Building the Kantorovich potential of five electrons on 9 sites of a simple cubic lattice

A finite lattice model has five electrons, at most two per site. The sites are A (1,2,0), B (1,0,1), C (1,1,1), D (0,2,1), E (1,2,1), F (1,1,2), G (1,2,2), H (1,3,2), J (1,1,3). The softened Coulomb pair energy 200/√(r² + 2) is rounded to w = 115, 100, 89, 82, 76, 71, 58 at squared distances r² = 1, 2, 3, 4, 5, 6, 10. A pair on one site has w = 141. The mean occupations are ρ = A 0.7, B 0.65, C 0.45, D 0.85, E 0.3, F 0.45, G 0.6, H 0.65, J 0.35. A plan is a mixture of configurations (lists of occupied sites) with these means, and V is the least mean repulsion of any plan. No quantum state with these occupations has less.

The pair energies are
    A   B   C   D   E   F   G   H   J
A 141  76 100 100 115  76  82  76  58
B     141 115  76  82 100  76  58  76
C         141 100 115 115 100  76  82
D             141 115  89 100  89  71
E                 141 100 115 100  76
F                     141 115  82 115
G                         141 115 100
H                             141  76
J                                 141

Given any potential u on the sites, call a configuration's repulsion minus its sum of u its net energy. If c is the lowest of the 882 net energies, averaging gives V ≥ c + Σ u_i ρ_i. Start from the Fermi–Amaldi potential, 4/5 of Σ_j w_ij ρ_j, rounded: u = A 373, B 353, C 414, D 401, E 425, F 401, G 414, H 364, J 336. The lowest is ABDHJ, with c = 756 − 373 − 353 − 401 − 364 − 336 = −1071, so V ≥ −1071 + 1928.25 = 857.25.

If every lowest configuration has at most k electrons in a set S, but ρ(S) > k, raising u on S by δ gains δ(ρ(S) − k), until a fuller configuration ties. Each step scans many sets for an S with a large gain. It lists the configurations that are lowest, then one that ties with them soonest and its present net energy.
1. S = CEG has ρ = 1.35 but gets none from ABDHJ. ABDGJ has 1 there, at 815 − 373 − 353 − 401 − 414 − 336 = −1062, so δ = 9. Now u = (373, 353, 423, 401, 434, 401, 423, 364, 336), c = −1071, V ≥ 869.4.
2. S = CEFG has ρ = 1.8 but gets at most 1 from ABDGJ, ABDHJ. ABDGG has 2 there, at 909 − 373 − 353 − 401 − 423 − 423 = −1064, so δ = 7. Now u = (373, 353, 430, 401, 441, 408, 430, 364, 336), c = −1078, V ≥ 875.
3. S = CEH has ρ = 1.4 but gets none from ABDGG, ABDGJ. ABCGH has 2 there, at 874 − 373 − 353 − 430 − 430 − 364 = −1076, so δ = 2/2 = 1. Now u = (373, 353, 431, 401, 442, 408, 430, 365, 336), c = −1078, V ≥ 876.4.
4. S = FGHJ has ρ = 2.05 but gets 2 from ABCGH, ABDFH, ABDGG, ABDGJ, ABEGJ, ACDGJ, ACDHJ, BDEFH, BDEHJ. ABFGH has 3 there, at 856 − 373 − 353 − 408 − 430 − 365 = −1073, so δ = 5. Now u = (373, 353, 431, 401, 442, 413, 435, 370, 341), c = −1088, V ≥ 876.65.

The lowest configurations can now be mixed into ρ, and such a plan attains the bound:
probability | configuration | repulsion | sum of u
0.3 | BDEFH | 76 + 82 + 100 + 58 + 115 + 89 + 89 + 100 + 100 + 82 = 891 | 1979
0.25 | ACDGJ | 100 + 100 + 82 + 58 + 100 + 100 + 82 + 100 + 71 + 100 = 893 | 1981
0.1 | ABCGH | 76 + 100 + 82 + 76 + 115 + 76 + 58 + 100 + 76 + 115 = 874 | 1962
0.1 | ABDFH | 76 + 100 + 76 + 76 + 76 + 100 + 58 + 89 + 89 + 82 = 822 | 1910
0.1 | ABDGG | 76 + 100 + 82 + 82 + 76 + 76 + 76 + 100 + 100 + 141 = 909 | 1997
0.1 | ACDHJ | 100 + 100 + 76 + 58 + 100 + 76 + 82 + 89 + 71 + 76 = 828 | 1916
0.05 | ABFGH | 76 + 76 + 82 + 76 + 100 + 76 + 58 + 115 + 82 + 115 = 856 | 1944
Hence V = 0.3·891 + 0.25·893 + 0.1·874 + 0.1·822 + 0.1·909 + 0.1·828 + 0.05·856 = 876.65, which is 328.36 below the mean field, ½Σ_ij w_ij ρ_i ρ_j ≈ 1205.01. Relative to that 328.36, the gap was 5.9% initially, 2.2% after step 1, 0.50% after step 2 and 0.076% after step 3.

A state with this density exceeds V by its mean net energy above c. The next configurations are ABEFH (2 above), ABEHJ (2 above), ABDFG (3 above), ACDFH (3 above), ACFGH (3 above) and ACGHJ (3 above), which ties with three others. So any state with this density, quantum or classical, whose repulsion is at most 876.85 has at least 90% of its probability on the ten lowest ones.